Sturmian bounds for BeHeH₄⁹⁺ as a piece of the triangular lattice

Nuclei 1–6, of charges 4, 1, 1, 1, 2, 1, are fixed in the xy plane at (0,2), (1,1), (2,0), (4,0), (5,1) and (6,2), with x in units of 0.25 and y in units of 0.25√3. An electron in ℝ³, at distances r₁, …, r₆ from them, has H = −½Δ − 4/r₁ − 1/r₂ − 1/r₃ − 1/r₄ − 2/r₅ − 1/r₆ in atomic units. We enclose its ground energy E.

Bounds are rounded outwards (lower ones down, upper ones up), and the ratios Mv/v up for E's lower bound and down for its upper one. Gaps and percentages of −E come from the printed bounds.

The point group is Cs, and no two sites are equivalent. The table gives the distances Rᵢⱼ, the potential of the other charges Zⱼ, and ⟨H⟩ (rounded up) in each nucleus's own 1s orbital. Distances, overlaps and matrices are shown rounded, but used unrounded.
site | to 1 | to 2 | to 3 | to 4 | to 5 | to 6 | Σ Zⱼ/Rᵢⱼ | 1s energy
1 | 0 | 0.5 | 1 | 1.32 | 1.32 | 1.5 | 5.93 | −13.8
2 | 0.5 | 0 | 0.5 | 0.866 | 1 | 1.32 | 13.9 | −7.84
3 | 1 | 0.5 | 0 | 0.5 | 0.866 | 1.32 | 11.1 | −7.38
4 | 1.32 | 0.866 | 0.5 | 0 | 0.5 | 1 | 11.2 | −7.21
5 | 1.32 | 1 | 0.866 | 0.5 | 0 | 0.5 | 9.18 | −9.88
6 | 1.5 | 1.32 | 1.32 | 1 | 0.5 | 0 | 9.18 | −6.61
Site 1 gives E ≤ −13.8, and merging all 10 units of charge gives E ≥ −50.

In the inner product of −½Δ + k²/2, k/rᵢ = Σₙ Pᵢₙ/n, where Pᵢₙ projects on the n² Sturmians of shell n about site i (hydrogen orbitals, all with exponent k). So H ≥ −k²/2 exactly when K = Σ ZᵢPᵢₙ/n is at most k (Birman–Schwinger). Past shell N, replacing 1/n by 1/(N+1) raises K and gives a lower bound on E, while replacing it by 0 gives an upper bound. As Σₙ Pᵢₙ = 1, either leaves a finite matrix.

For N = 1, K ≤ 5 + ½Σ ZᵢPᵢ₁, and that sum's nonzero eigenvalues are those of Mᵢⱼ = S(Rᵢⱼ)Zⱼ, with the overlap S(R) = (1+kR)e^(−kR). For a positive v, the top one lies between the least and greatest (Mv)ᵢ/vᵢ (Collatz–Wielandt). At k = 7.1, S(0.5) = 0.131, S(0.866) = 0.015, S(1) = 0.0067, S(1.32) = 0.00087 and the rest are under 0.0005. Here are M and a v:
M | 1 | 2 | 3 | 4 | 5 | 6 | v | Mv/v
1 | 4 | 0.131 | 0.007 | 0.001 | 0.002 | <0.001 | 1 | 4.141
2 | 0.523 | 1 | 0.131 | 0.015 | 0.013 | 0.001 | 1 | 1.683
3 | 0.027 | 0.131 | 1 | 0.131 | 0.031 | 0.001 | 1 | 1.320
4 | 0.003 | 0.015 | 0.131 | 1 | 0.261 | 0.007 | 1 | 1.418
5 | 0.003 | 0.007 | 0.015 | 0.131 | 2 | 0.131 | 1 | 2.287
6 | 0.001 | 0.001 | 0.001 | 0.007 | 0.261 | 1 | 1 | 1.271
So K ≤ 5 + 4.141/2 ≤ 7.1, and E ≥ −25.205.
For the upper bound, K ≥ Σ ZᵢPᵢ₁. At k = 4.15, S(0.5) = 0.386, S(0.866) = 0.126, S(1) = 0.081, S(1.32) = 0.027 and S(1.5) = 0.014. Here are M and a v:
M | 1 | 2 | 3 | 4 | 5 | 6 | v | Mv/v
1 | 4 | 0.386 | 0.081 | 0.027 | 0.054 | 0.014 | 5 | 4.154
2 | 1.544 | 1 | 0.386 | 0.126 | 0.162 | 0.027 | 2 | 4.860
3 | 0.325 | 0.386 | 1 | 0.386 | 0.253 | 0.027 | 0 | –
4 | 0.107 | 0.126 | 0.386 | 1 | 0.772 | 0.081 | 0 | –
5 | 0.107 | 0.081 | 0.126 | 0.386 | 2 | 0.386 | 0 | –
6 | 0.057 | 0.027 | 0.027 | 0.081 | 0.772 | 1 | 0 | –
So K reaches 4.154 ≥ 4.15, and E ≤ −8.61125.

More shells, with k tuned, give these bounds in interval arithmetic. Only functions invariant under Cs are needed, as the ground state is positive.
N | functions | tail 10/(N+1) | lower | upper | gap/(−E) | time
1 | 6 | 5 | −24.6 | −8.8 | 113% | 20 ms
2 | 24 | 10/3 | −18.5 | −10.3 | 58% | 20 ms
3 | 60 | 5/2 | −16.2 | −11.7 | 32% | 20 ms
4 | 120 | 2 | −15.2 | −12.7 | 18% | 30 ms
6 | 336 | 10/7 | −14.48 | −13.65 | 5.9% | 80 ms
8 | 720 | 10/9 | −14.31 | −13.91 | 2.8% | 0.3 s
11 | 1716 | 5/6 | −14.22 | −14.04 | 1.3% | 2.4 s
From N = 6 to 11 the gap falls like N^−2.5. The upper bound passes site 1's −13.8 by N = 8. An uncertified Ritz calculation in 321 Gaussians gives −14.15.

A cut only misprices the weight beyond it. Here, uncertified, are the N = 11 trial state's weights ⟨Pᵢₙ⟩ in percent, the Gaussians' ⟨1/rᵢ⟩ = −∂E/∂Zᵢ, and the same derivative of the N = 2 lower bound.
site | n=1 | 2 | 3 | 4 | 5 | 6 | 7 | n>7 | ⟨1/rᵢ⟩ | at N=2
1 | 84.9 | 12.1 | 2.2 | 0.5 | 0.2 | <0.1 | <0.1 | 0.1 | 3.82 | 5.78
2 | 25.1 | 41.5 | 19.8 | 5.0 | 2.6 | 1.6 | 0.9 | 3.5 | 2.21 | 2.47
3 | 2.7 | 12.2 | 26.4 | 25.7 | 11.4 | 6.3 | 3.6 | 11.7 | 1.15 | 1.96
4 | 0.7 | 3.9 | 11.7 | 22.5 | 22.6 | 11.4 | 7.0 | 20.2 | 0.855 | 1.94
5 | 0.8 | 3.1 | 10.8 | 22.8 | 23.3 | 11.6 | 7.2 | 20.4 | 0.843 | 1.94
6 | 0.1 | 1.1 | 5.1 | 14.9 | 24.4 | 18.3 | 8.9 | 27.2 | 0.711 | 1.94
So ⟨−½Δ⟩ ≈ −14.15 + 4×3.82 + 2.21 + 1.15 + 0.855 + 2×0.843 + 0.711 ≈ 7.7. Cutting only some sites from 8 shells to 2 drops the lower bound from −14.31 to −15.64 for {5} (9.5% of −E), −15.02 for {6} (5.1%), −14.92 for {4} (4.3%), −14.73 for {3} (3.0%), −14.44 for {2} (0.93%) and −14.33 for {1} (0.14%).

Changing the charge of {6}, at N = 8:
charge | E
0.25 | [−13.76, −13.41]
0.5 | [−13.94, −13.58]
0.75 | [−14.12, −13.74]
1 | [−14.31, −13.91]
1.25 | [−14.50, −14.07]
1.5 | [−14.68, −14.24]
E is concave in it, with slope −⟨1/r₆⟩. So the chords from 1 to 0.25 and 1.5 prove 0.20 ≤ ⟨1/r₆⟩ ≤ 1.54.